The total spin of the ground state of a Heisenberg magnet on a graph of seven sites and 14 bonds

Site i has spin sᵢ and spin vector Sᵢ (ħ = 1). How large can the total spin of a ground state be, and how much does a larger spin cost?
  (a) H = 3S₁·S₂ + 2S₁·S₃ + 2S₁·S₄ + 2S₁·S₅ + 2S₂·S₃ + 2S₂·S₄ + 2S₂·S₅ + 2S₃·S₆ + 2S₃·S₇ + 2S₄·S₆ + 2S₄·S₇ + 2S₅·S₆ + 2S₅·S₇ + 3S₆·S₇, with all spins 1
  (b) H = −S₁·S₂ + S₁·S₃ + S₁·S₄ + S₁·S₅ + S₂·S₃ + S₂·S₄ + S₂·S₅ + S₃·S₆ + S₃·S₇ + S₄·S₆ + S₄·S₇ + S₅·S₆ + S₅·S₇ − S₆·S₇, with all spins 1
  (c) H = 2S₁·S₂ + S₁·S₃ + S₁·S₄ + S₁·S₅ + S₂·S₃ + S₂·S₄ + S₂·S₅ + S₃·S₆ + S₃·S₇ + S₄·S₆ + S₄·S₇ + S₅·S₆ + S₅·S₇ + 2S₆·S₇, with all spins 1

Bounds are rounded outwards (lower ones down, upper ones up). Percentages come from the rounded numbers as printed.

(a) First take the state with
  S₃ + S₄ + S₅ (spin 3) and S₁ + S₂ + S₆ + S₇ (spin 4) coupled to spin 1 up, with scalar product −15 and ⟨S₁ᶻ⟩ = ⟨S₂ᶻ⟩ = ⟨S₆ᶻ⟩ = ⟨S₇ᶻ⟩ = 5/8, ⟨S₃ᶻ⟩ = ⟨S₄ᶻ⟩ = ⟨S₅ᶻ⟩ = −1/2
In a group of sites at its largest spin p, Sᵢ acts as sᵢ/p times the group's spin, and an inner bond gives sᵢsⱼ. The moments follow from a rule: if spins p and q are coupled to total spin S with Sᶻ = S, the first has the mean z component [S(S+1) + p(p+1) − q(q+1)]/(2S + 2). This gives ⟨H⟩ = 3 + 2·(−5/4) + 2·(−5/4) + 2·(−5/4) + 2·(−5/4) + 2·(−5/4) + 2·(−5/4) + 2·(−5/4) + 2·(−5/4) + 2·(−5/4) + 2·(−5/4) + 2·(−5/4) + 2·(−5/4) + 3 = −24.

Over all pairs of a group with total spin S, Σ Sᵢ·Sⱼ = [S(S+1) − Σ sᵢ(sᵢ+1)]/2. Two groups of sites whose spins add up to p and q have, at total spin S, a scalar product of at least [S(S+1) − p(p+1) − q(q+1)]/2. When a block's field μ equals one of its allowed values of S, S(S+1)/2 − μS is least there. A multiplet of spin 3 or more has a member with Σᵢ Sᵢᶻ ≥ 3. On it, write H as the sum of the left sides in
  (1/3)[(S₁ + S₇)·(S₃ + S₄ + S₅) − 3(S₁ + S₃ + S₄ + S₅ + S₇)ᶻ] ≥ (1/3)[(12 − 6 − 12)/2 − 9] = −4
  (1/3)[(S₁ + S₂ + S₇)·(S₃ + S₄ + S₅) − 3(S₁ + S₂ + S₃ + S₄ + S₅ + S₇)ᶻ] ≥ (1/3)[(12 − 2·12)/2 − 9] = −5
  (1/3)[(S₁ + S₆ + S₇)·(S₃ + S₄ + S₅) − 3(S₁ + S₃ + S₄ + S₅ + S₆ + S₇)ᶻ] ≥ −5
  (2/3)[(S₂ + S₆)·(S₃ + S₄ + S₅) − 3(S₂ + S₃ + S₄ + S₅ + S₆)ᶻ] ≥ (2/3)[(12 − 6 − 12)/2 − 9] = −8
  S₁·S₂ + S₁·S₃ + S₂·S₃ − 2(S₁ + S₂ + S₃)ᶻ ≥ (6 − 3·2)/2 − 4 = −4
  S₁·S₂ + S₁·S₄ + S₂·S₄ − 2(S₁ + S₂ + S₄)ᶻ ≥ −4
  S₁·S₂ + S₁·S₅ + S₂·S₅ − 2(S₁ + S₂ + S₅)ᶻ ≥ −4
  S₃·S₆ + S₃·S₇ + S₆·S₇ − 2(S₃ + S₆ + S₇)ᶻ ≥ −4
  S₄·S₆ + S₄·S₇ + S₆·S₇ − 2(S₄ + S₆ + S₇)ᶻ ≥ −4
  S₅·S₆ + S₅·S₇ + S₆·S₇ − 2(S₅ + S₆ + S₇)ᶻ ≥ −4
  9Σᵢ Sᵢᶻ ≥ 27
The shared terms add up: 1/3 + 1/3 + 1/3 + 1 = 2 for S₁·S₃, S₁·S₄, S₁·S₅, S₃·S₇, S₄·S₇, S₅·S₇; −(1/3)·3 − (1/3)·3 − (1/3)·3 − 1·2 − 1·2 − 1·2 + 9 = 0 for S₁ᶻ, S₇ᶻ; −(1/3)·3 − (1/3)·3 − (1/3)·3 − (2/3)·3 − 1·2 − 1·2 + 9 = 0 for S₃ᶻ, S₄ᶻ, S₅ᶻ; 1/3 + 2/3 + 1 = 2 for S₂·S₃, S₂·S₄, S₂·S₅, S₃·S₆, S₄·S₆, S₅·S₆; −(1/3)·3 − (2/3)·3 − 1·2 − 1·2 − 1·2 + 9 = 0 for S₂ᶻ, S₆ᶻ; 1 + 1 + 1 = 3 for S₁·S₂, S₆·S₇. So its energy is at least −19.

Every ground state therefore has spin at most 2, and reaching spin 3 costs at least −19 + 24 = 5. Numerically (uncertified) the two energies are −24.000 and −14.000, so that is 50% of the true cost.

(b) First take the state with
  S₃ + S₄ + S₅ (spin 3) and S₁ + S₂ + S₆ + S₇ (spin 4) coupled to spin 1 up, with scalar product −15 and ⟨S₁ᶻ⟩ = ⟨S₂ᶻ⟩ = ⟨S₆ᶻ⟩ = ⟨S₇ᶻ⟩ = 5/8, ⟨S₃ᶻ⟩ = ⟨S₄ᶻ⟩ = ⟨S₅ᶻ⟩ = −1/2
This gives ⟨H⟩ = −1 − 5/4 − 5/4 − 5/4 − 5/4 − 5/4 − 5/4 − 5/4 − 5/4 − 5/4 − 5/4 − 5/4 − 5/4 − 1 = −17.

A multiplet of spin 2 or more has a member with Σᵢ Sᵢᶻ ≥ 2. On it, write H as the sum of the left sides in
  −S₁·S₂ ≥ −1
  −S₆·S₇ ≥ −1
  (S₃ + S₄ + S₅)·(S₁ + S₂ + S₆ + S₇) − 2(S₁ + S₂ + S₃ + S₄ + S₅ + S₆ + S₇)ᶻ ≥ (6 − 12 − 20)/2 − 4 = −17
  2Σᵢ Sᵢᶻ ≥ 4
Here −1·2 + 2 = 0 for S₃ᶻ, S₄ᶻ, S₅ᶻ, S₁ᶻ, S₂ᶻ, S₆ᶻ, S₇ᶻ. So its energy is at least −15.

Every ground state therefore has spin at most 1, and reaching spin 2 costs at least −15 + 17 = 2. Numerically the two energies are −17.000 and −15.000, so that is all of the true cost.

(c) First take the state with
  S₃ + S₄ + S₅ (spin 3) and S₁ + S₂ + S₆ + S₇ (spin 4) coupled to spin 1 up, with scalar product −15 and ⟨S₁ᶻ⟩ = ⟨S₂ᶻ⟩ = ⟨S₆ᶻ⟩ = ⟨S₇ᶻ⟩ = 5/8, ⟨S₃ᶻ⟩ = ⟨S₄ᶻ⟩ = ⟨S₅ᶻ⟩ = −1/2
This gives ⟨H⟩ = 2 − 5/4 − 5/4 − 5/4 − 5/4 − 5/4 − 5/4 − 5/4 − 5/4 − 5/4 − 5/4 − 5/4 − 5/4 + 2 = −11.

A multiplet of spin 3 or more has a member with Σᵢ Sᵢᶻ ≥ 3. On it, write H as the sum of the left sides in
  (1/9)[S₁·(S₃ + S₄ + S₅) − 3(S₁ + S₃ + S₄ + S₅)ᶻ] ≥ (1/9)[(12 − 2 − 12)/2 − 9] = −10/9
  (1/9)[S₇·(S₃ + S₄ + S₅) − 3(S₃ + S₄ + S₅ + S₇)ᶻ] ≥ −10/9
  (2/9)[(S₁ + S₇)·(S₃ + S₄ + S₅) − 3(S₁ + S₃ + S₄ + S₅ + S₇)ᶻ] ≥ (2/9)[(12 − 6 − 12)/2 − 9] = −8/3
  (1/3)[(S₂ + S₆)·(S₃ + S₄ + S₅) − 3(S₂ + S₃ + S₄ + S₅ + S₆)ᶻ] ≥ (1/3)[(12 − 6 − 12)/2 − 9] = −4
  (2/3)[S₁·S₂ + S₁·S₃ + S₂·S₃ − 2(S₁ + S₂ + S₃)ᶻ] ≥ (2/3)[(6 − 3·2)/2 − 4] = −8/3
  (2/3)[S₁·S₂ + S₁·S₄ + S₂·S₄ − 2(S₁ + S₂ + S₄)ᶻ] ≥ −8/3
  (2/3)[S₁·S₂ + S₁·S₅ + S₂·S₅ − 2(S₁ + S₂ + S₅)ᶻ] ≥ −8/3
  (2/3)[S₃·S₆ + S₃·S₇ + S₆·S₇ − 2(S₃ + S₆ + S₇)ᶻ] ≥ −8/3
  (2/3)[S₄·S₆ + S₄·S₇ + S₆·S₇ − 2(S₄ + S₆ + S₇)ᶻ] ≥ −8/3
  (2/3)[S₅·S₆ + S₅·S₇ + S₆·S₇ − 2(S₅ + S₆ + S₇)ᶻ] ≥ −8/3
  5Σᵢ Sᵢᶻ ≥ 15
Here 1/9 + 2/9 + 2/3 = 1 for S₁·S₃, S₁·S₄, S₁·S₅, S₃·S₇, S₄·S₇, S₅·S₇; −(1/9)·3 − (2/9)·3 − (2/3)·2 − (2/3)·2 − (2/3)·2 + 5 = 0 for S₁ᶻ, S₇ᶻ; −(1/9)·3 − (1/9)·3 − (2/9)·3 − (1/3)·3 − (2/3)·2 − (2/3)·2 + 5 = 0 for S₃ᶻ, S₄ᶻ, S₅ᶻ; 1/3 + 2/3 = 1 for S₂·S₃, S₂·S₄, S₂·S₅, S₃·S₆, S₄·S₆, S₅·S₆; −(1/3)·3 − (2/3)·2 − (2/3)·2 − (2/3)·2 + 5 = 0 for S₂ᶻ, S₆ᶻ; 2/3 + 2/3 + 2/3 = 2 for S₁·S₂, S₆·S₇. So its energy is at least −89/9 ≥ −9.8889.

Every ground state therefore has spin at most 2, and reaching spin 3 costs at least −89/9 + 11 = 10/9 ≥ 1.1111. Numerically the two energies are −12.000 and −8.000, so that is 28% of the true cost.